Building Bazley's bound for ¹A′, ³A′ and ³A″ in BH₂⁵⁺ (isosceles triangle with apex angle 120°, R = 1 bohr)

Two electrons move in the continuum around fixed nuclei: B and H(2) are each a distance R from H(1), at an angle of 120°, where R = 1. In atomic units Ĥ = h₁ + h₂ + 1/r₁₂, with h = −∇²/2 − 5/r_B − 1/r_H(1) − 1/r_H(2). Energies omit the nuclear repulsion, 1/1 + 5/1 + 5/1.732 ≈ 8.887. The point group is Cs, with B at (0.38, 0, 0), H(1) at (−0.57, −0.33, 0) and H(2) at (−1.32, 0.33, 0). In each of the sectors ¹A′ (totally symmetric), ³A′ and ³A″ (transforming like z), the levels are E₀ ≤ E₁ ≤ …, with each multiplet counted once. Which configurations carry the lower bound on E₀?

Bounds are rounded outwards (lower ones down, upper ones up). Gaps and percentages come from the printed numbers.

The states of h below −1.93 are counted by the eigenvalues above 1 of its Birman–Schwinger kernel. Expanding that in 1518 Sturmians, with a bound on the rest, shows that eigenvalue number 15 is at most 0.945, so there are only 14: 10×a′ + 4×a″. Gaussian orbitals |i⟩ approximate those, and 11×a′ + 4×a″ more, marked °, allow for correlation. Bounds on their residuals prove h ≥ Σ eᵢ|i⟩⟨i| − 1.93(1 − P), where P projects on all 29. These are the main ones used below, with their radius about the centre of charge, their mean inverse distance from each kind of centre (which shows where they sit) and their e:

orbital | √⟨r²⟩ | ⟨1/r_B⟩ | ⟨1/r_H(1)⟩ | ⟨1/r_H(2)⟩ | e
1a′ | 0.506 | 5.00 | 1.01 | 0.58 | −14.096
2a′ | 0.917 | 1.25 | 1.77 | 0.97 | −5.531
3a′ | 1.06 | 1.29 | 0.90 | 0.63 | −4.555
1a″ | 1.05 | 1.30 | 0.88 | 0.57 | −4.512
4a′ | 1.4 | 1.31 | 0.64 | 0.44 | −4.176
5a′ | 1.6 | 0.84 | 0.90 | 1.35 | −3.244
2a″ | 1.7 | 0.71 | 0.75 | 0.68 | −2.644
7a′ | 2.0 | 0.64 | 0.74 | 0.53 | −2.514
4a″ | 2.3 | 0.63 | 0.50 | 0.38 | −2.209
10a′ | 2.7 | 0.62 | 0.39 | 0.31 | −2.056
11a′° | 1.8 | 0.90 | 0.91 | 0.94 | −1.511
5a″° | 1.8 | 1.10 | 0.63 | 0.48 | −1.010
14a′° | 1.8 | 0.93 | 1.33 | 0.92 | −0.831
6a″° | 1.5 | 1.25 | 1.06 | 0.61 | −0.565
16a′° | 1.9 | 1.06 | 1.17 | 0.52 | −0.540
8a″° | 0.76 | 3.35 | 1.00 | 0.59 | 4.885
19a′° | 0.72 | 3.64 | 1.37 | 0.67 | 4.930
21a′° | 0.72 | 7.59 | 0.96 | 0.56 | 9.545

Without repulsion a configuration has its bare energy, the sum of its e. A state with an electron outside P is only known to lie above −14.096 − 1.93 = −16.026, a ceiling on every bound from these orbitals. Bazley's projection restores part of the repulsion: by Cauchy–Schwarz, 1/r₁₂ is at least the operator that is (Q r₁₂ Q)⁻¹ on a set Q of configurations and 0 elsewhere, so that replacement lowers every level. A bound is set either by an eigenvalue of the matrix inside Q or by something left outside. Q starts from the lowest configuration. Each later step adds the lowest one outside if that holds the bound down, and otherwise the one that gains most at that step. The first few give a certificate: with their bare energies D on a diagonal and a rounded matrix M ≥ Q r₁₂ Q, completing squares in D + M⁻¹ − x leaves as many negative ones as there are eigenvalues below x. That is done with the exact M⁻¹ and shown rounded, without terms under 0.0005, and rounding M and x can leave it a little below the table's row for the same configurations. The conclusions use each table's last row, and not these short certificates.

¹A′ has 21·22/2 (a′⊗a′) + 8·9/2 (a″⊗a″) = 267 configurations. From above, 128 correlated Gaussians give −25.2042, which leaves 2.9878 to recover from bare (1a′)².

added to Q | its bare energy | bound set by | E₀ ≥ | recovered
(1a′)² | −14.096 − 14.096 = −28.192 | Q's matrix | −25.908 | 76.4%
1a′ 21a′° | −14.096 + 9.545 = −4.551 | Q's matrix | −25.859 | 78.1%
1a′ 4a′ | −14.096 − 4.176 = −18.272 | Q's matrix | −25.801 | 80.0%
1a′ 2a′ | −14.096 − 5.531 = −19.627 | Q's matrix | −25.772 | 81.0%
1a′ 16a′° | −14.096 − 0.540 = −14.636 | Q's matrix | −25.751 | 81.7%
1a′ 10a′ | −14.096 − 2.056 = −16.152 | Q's matrix | −25.718 | 82.8%
1a′ 14a′° | −14.096 − 0.831 = −14.927 | Q's matrix | −25.689 | 83.8%
all 267 |  | Q's matrix | −25.425 | 92.6%

For the first three, with x = −25.807:

rows of M | rows of M⁻¹, to four decimals | diagonal of D + M⁻¹ − x
0.439  −0.072  −0.103 | 2.3992  0.3790  0.2521 | 0.0142
−0.072  0.511  −0.083 | 0.3790  2.0410  0.1886 | 23.2970
−0.103  −0.083  1.105 | 0.2521  0.1886  0.9426 | 8.4776

The quadratic form is about 23.297(v₂ + 0.016v₁ + 0.008v₃)² + 8.476(v₃ + 0.029v₁)² + 0.0007v₁². Outside Q nothing is below 1a′ 2a′ at −19.627, so E₀ ≥ −25.807, against the table's −25.801.

³A′ has 21·20/2 (a′⊗a′) + 8·7/2 (a″⊗a″) = 238 configurations. From above, 256 correlated Gaussians give −18.6038, which leaves 1.0232 to recover from bare 1a′ 2a′.

added to Q | its bare energy | bound set by | E₀ ≥ | recovered
1a′ 2a′ | −14.096 − 5.531 = −19.627 | Q's matrix | −18.728 | 87.9%
1a′ 5a′ | −14.096 − 3.244 = −17.340 | Q's matrix | −18.703 | 90.3%
1a′ 11a′° | −14.096 − 1.511 = −15.607 | Q's matrix | −18.690 | 91.6%
1a′ 7a′ | −14.096 − 2.514 = −16.610 | Q's matrix | −18.680 | 92.6%
1a′ 19a′° | −14.096 + 4.930 = −9.166 | Q's matrix | −18.674 | 93.1%
1a′ 14a′° | −14.096 − 0.831 = −14.927 | Q's matrix | −18.667 | 93.8%
2a′ 4a′ | −5.531 − 4.176 = −9.707 | Q's matrix | −18.662 | 94.3%
all 238 |  | Q's matrix | −18.624 | 98.0%

For the first three, with x = −18.691:

rows of M | rows of M⁻¹, to four decimals | diagonal of D + M⁻¹ − x
1.113  −0.276  −0.113 | 0.9564  0.1872  0.1136 | 0.0204
−0.276  1.707  −0.489 | 0.1872  0.6732  0.1994 | 2.0242
−0.113  −0.489  1.757 | 0.1136  0.1994  0.6320 | 3.7160

The quadratic form is about 3.716(v₃ + 0.031v₁ + 0.054v₂)² + 2.014(v₂ + 0.090v₁)² + 0.0007v₁². Outside Q nothing is below 1a′ 3a′ at −18.651, so E₀ ≥ −18.691, against the table's −18.690.

³A″ has 21·8 (a′⊗a″) = 168 configurations. From above, 256 correlated Gaussians give −17.4893, which leaves 1.1187 to recover from bare 1a′ 1a″.

added to Q | its bare energy | bound set by | E₀ ≥ | recovered
1a′ 1a″ | −14.096 − 4.512 = −18.608 | Q's matrix | −17.635 | 87.0%
1a′ 4a″ | −14.096 − 2.209 = −16.305 | Q's matrix | −17.612 | 89.0%
1a′ 5a″° | −14.096 − 1.010 = −15.106 | Q's matrix | −17.591 | 90.9%
1a′ 2a″ | −14.096 − 2.644 = −16.740 | Q's matrix | −17.576 | 92.2%
1a′ 8a″° | −14.096 + 4.885 = −9.211 | Q's matrix | −17.566 | 93.1%
1a″ 4a′ | −4.512 − 4.176 = −8.688 | Q's matrix | −17.561 | 93.6%
1a′ 6a″° | −14.096 − 0.565 = −14.661 | Q's matrix | −17.557 | 93.9%
all 168 |  | Q's matrix | −17.512 | 98.0%

For the first three, with x = −17.592:

rows of M | rows of M⁻¹, to four decimals | diagonal of D + M⁻¹ − x
1.028  −0.262  −0.157 | 1.0375  0.1616  0.1541 | 0.0215
−0.262  2.131  −0.471 | 0.1616  0.5282  0.1768 | 1.8152
−0.157  −0.471  1.551 | 0.1541  0.1768  0.7140 | 3.2000

The quadratic form is about 3.200(v₃ + 0.048v₁ + 0.055v₂)² + 1.805(v₂ + 0.085v₁)² + 0.0011v₁². Outside Q nothing is below 1a′ 2a″ at −16.740, so E₀ ≥ −17.592, against the table's −17.591.

Taking out of the full Q every configuration with an orbital of one symmetry lowers the bounds by:

orbitals | ¹A′ | ³A′ | ³A″
a′ | 2.767 (to bare (1a′)²) | 1.003 (to bare 1a′ 2a′) | 1.096 (to bare 1a′ 1a″)
a″ | 0.044 | 0.005 | 1.096 (to bare 1a′ 1a″)

The full bounds took 19 s. In the vector that attains each (uncertified), the slack comes from the projected repulsion and from replacing h by e. Those two parts reach from the unrounded bound up to that vector's own true energy, and so need not add up to the gap to the Gaussians' upper bound. That gap is also given relative to the ionization energy (the ion's ground energy, from a separate trial function, less this level's upper bound: −14.084 + 25.204 = 11.120 for ¹A′, −14.084 + 18.603 = 4.519 for ³A′, −14.084 + 17.489 = 3.405 for ³A″).

sector | leading weights | true − projected repulsion | ⟨h₁ + h₂⟩ − bare | gap
¹A′ | (1a′)² 0.992, 1a′ 4a′ 0.0023, 1a′ 2a′ 0.0020 | 2.8791 − 2.6708 = 0.2083 | 0.0279 | 0.2208 (2.0%)
³A′ | 1a′ 2a′ 0.981, 1a′ 5a′ 0.010, 1a′ 4a′ 0.0030 | 0.9622 − 0.9565 = 0.0057 | 0.0157 | 0.0202 (0.45%)
³A″ | 1a′ 1a″ 0.975, 1a′ 4a″ 0.011, 1a′ 2a″ 0.0089 | 1.0422 − 1.0328 = 0.0094 | 0.0164 | 0.0227 (0.67%)